How many s, p and d electrons does Bi⁶⁵⁺ have?

Bi⁶⁵⁺ (argon-like bismuth) has 18 electrons and a fixed nucleus, with H = Σᵢ(−½∇ᵢ² − 83/rᵢ) + W (continuum, nonrelativistic, atomic units), where W sums 1/rᵢⱼ over 153 pairs. Let n count the electrons with orbital angular momentum l. Bound ⟨n⟩ in an exact ground state, of energy E.

Bounds are rounded outwards (lower ones down, upper ones up). The gap and percentages come from the printed numbers.

The Hartree–Fock determinant [Ne] 3s² 3p⁶ ¹S gives E ≤ −15403. So for any number t, a lower bound L on H + tn gives, in the ground state, t⟨n⟩ ≥ L − E ≥ L + 15403. Smearing the 18 electrons to Gaussians of width s lowers their repulsion, and their difference from a screening charge (charges q shaped like exp(−r²/a²)) has a positive Coulomb energy. Dropping that square gives Onsager's inequality W ≥ Σᵢu(rᵢ) − D, with u(r) = maxₛ[Σq erf(r/√(a² + s²))/r − 1/(√(2π)s)] and D = ΣΣqq′/√(π(a² + a′²)). That leaves independent electrons, whose lowest levels we add up. At t = 0, (q, a) = (1.8, 0.018), (6.5, 0.052), (9.5, 0.15) gives D ≤ 1442.51 (the unrounded sum of self-energies near 71.8, 324, 240 and cross terms near 240, 128, 439). At a few radii, with one term for each Gaussian and the smeared electron's self-energy last, adding the terms as rounded:

r | best s | u(r) | screened charge 83 − ru
0.01 | 0.012 | 88 + 136 + 71 − 33 = 262 | 80.4
0.02 | 0.015 | 70 + 130 + 71 − 27 = 244 | 78.1
0.05 | 0.025 | 35.2 + 101.4 + 68.0 − 16.0 = 188.6 | 73.6
0.1 | 0.044 | 17.9 + 62.5 + 60.3 − 9.1 = 131.6 | 69.8
0.2 | 0.084 | 9.0 + 32.4 + 42.8 − 4.7 = 79.5 | 67.1
0.5 | 0.24 | 3.59 + 12.95 + 18.76 − 1.66 = 33.64 | 66.2

Lower bounds on the filled levels of −½∇² − 83/r + u are 1s² −3198.54, 2s² −698.07, 2p⁶ −683.50, 3s² −283.18, 3p⁶ −277.22, so E ≥ −14123.90 − 1442.51 ≥ −15567. That gap, 164 or 1.1% of the upper bound's size, gets divided by t, so t can't be small, while a large t distorts the atom.

The term tn shifts every level of one l by t, so t > 0 bounds the count from below and t < 0 from above. Each time the screening is refitted and the levels are refilled. An l that the determinant leaves empty is only lowered. The table has the best t of a round series, and, if that gives information, a smaller and a larger one.

l | t | L | count
s | 150 | −14935 | ≥ 3.1
s | 300 | −14335 | ≥ 3.5
s | 700 | −13272 | ≥ 3.0
s | −70 | −15987 | ≤ 8.4
s | −150 | −16515 | ≤ 7.5
s | −300 | −18096 | ≤ 9.0
p | 150 | −14606 | ≥ 5.3
p | 300 | −13706 | ≥ 5.6
p | 700 | −12709 | ≥ 3.8
p | −70 | −16407 | ≤ 14.4
p | −150 | −17398 | ≤ 13.3
p | −300 | −19498 | ≤ 13.7
d | −150 | −16671 | ≤ 8.5
d | −300 | −17871 | ≤ 8.3
d | −700 | −22441 | ≤ 10.1

With the s levels lowered by 150, (q, a) = (2.1, 0.019), (7.3, 0.058), (8.2, 0.18) gives D ≤ 1356.11 and, per electron, the lower bounds 1s² −3355.25, 2s² −853.74, 2p⁶ −689.47, 3s² −436.51, 4s² −303.73, 3p⁴ −280.80, so H + tn ≥ −15158.48 − 1356.11 ≥ −16515. Compared with t = 0, the filling has 2 more in 4s, with 2 fewer in 3p. Hence the s count is ≤ (−16515 + 15403)/(−150) ≤ 7.5.

With the p levels raised by 300, (q, a) = (1.8, 0.018), (7.3, 0.058), (8.8, 0.14) gives D ≤ 1508.15 and, per electron, the lower bounds 1s² −3196.32, 2s² −693.11, 2p⁶ −378.64, 3s² −280.92, 3d⁶ −264.07, so H + tn ≥ −12196.96 − 1508.15 ≥ −13706. Compared with t = 0, the filling has 6 more in 3d, with 6 fewer in 3p. Hence the p count is ≥ (−13706 + 15403)/300 ≥ 5.6.

With the d levels lowered by 300, (q, a) = (1.9, 0.019), (7, 0.059), (9, 0.13) gives D ≤ 1542.63 and, per electron, the lower bounds 1s² −3194.56, 2s² −690.75, 2p⁶ −676.19, 3d⁸ −562.57, so H + tn ≥ −16328.32 − 1542.63 ≥ −17871. Compared with t = 0, the filling has 8 more in 3d, with 2 fewer in 3s and 6 fewer in 3p. Hence the d count is ≤ (−17871 + 15403)/(−300) ≤ 8.3.

Taking the best rows, and that each count lies between 0 and 18:

l | determinant | certified
s | 2 + 2 + 2 | 3.5 to 7.5
p | 6 + 6 | 5.6 to 13.3
d | 0 | 0.0 to 8.3

The lower bounds account for 9.1 of the 18 electrons, or 51%. The table shows a positive mean count for s and p, and leaves that open for d.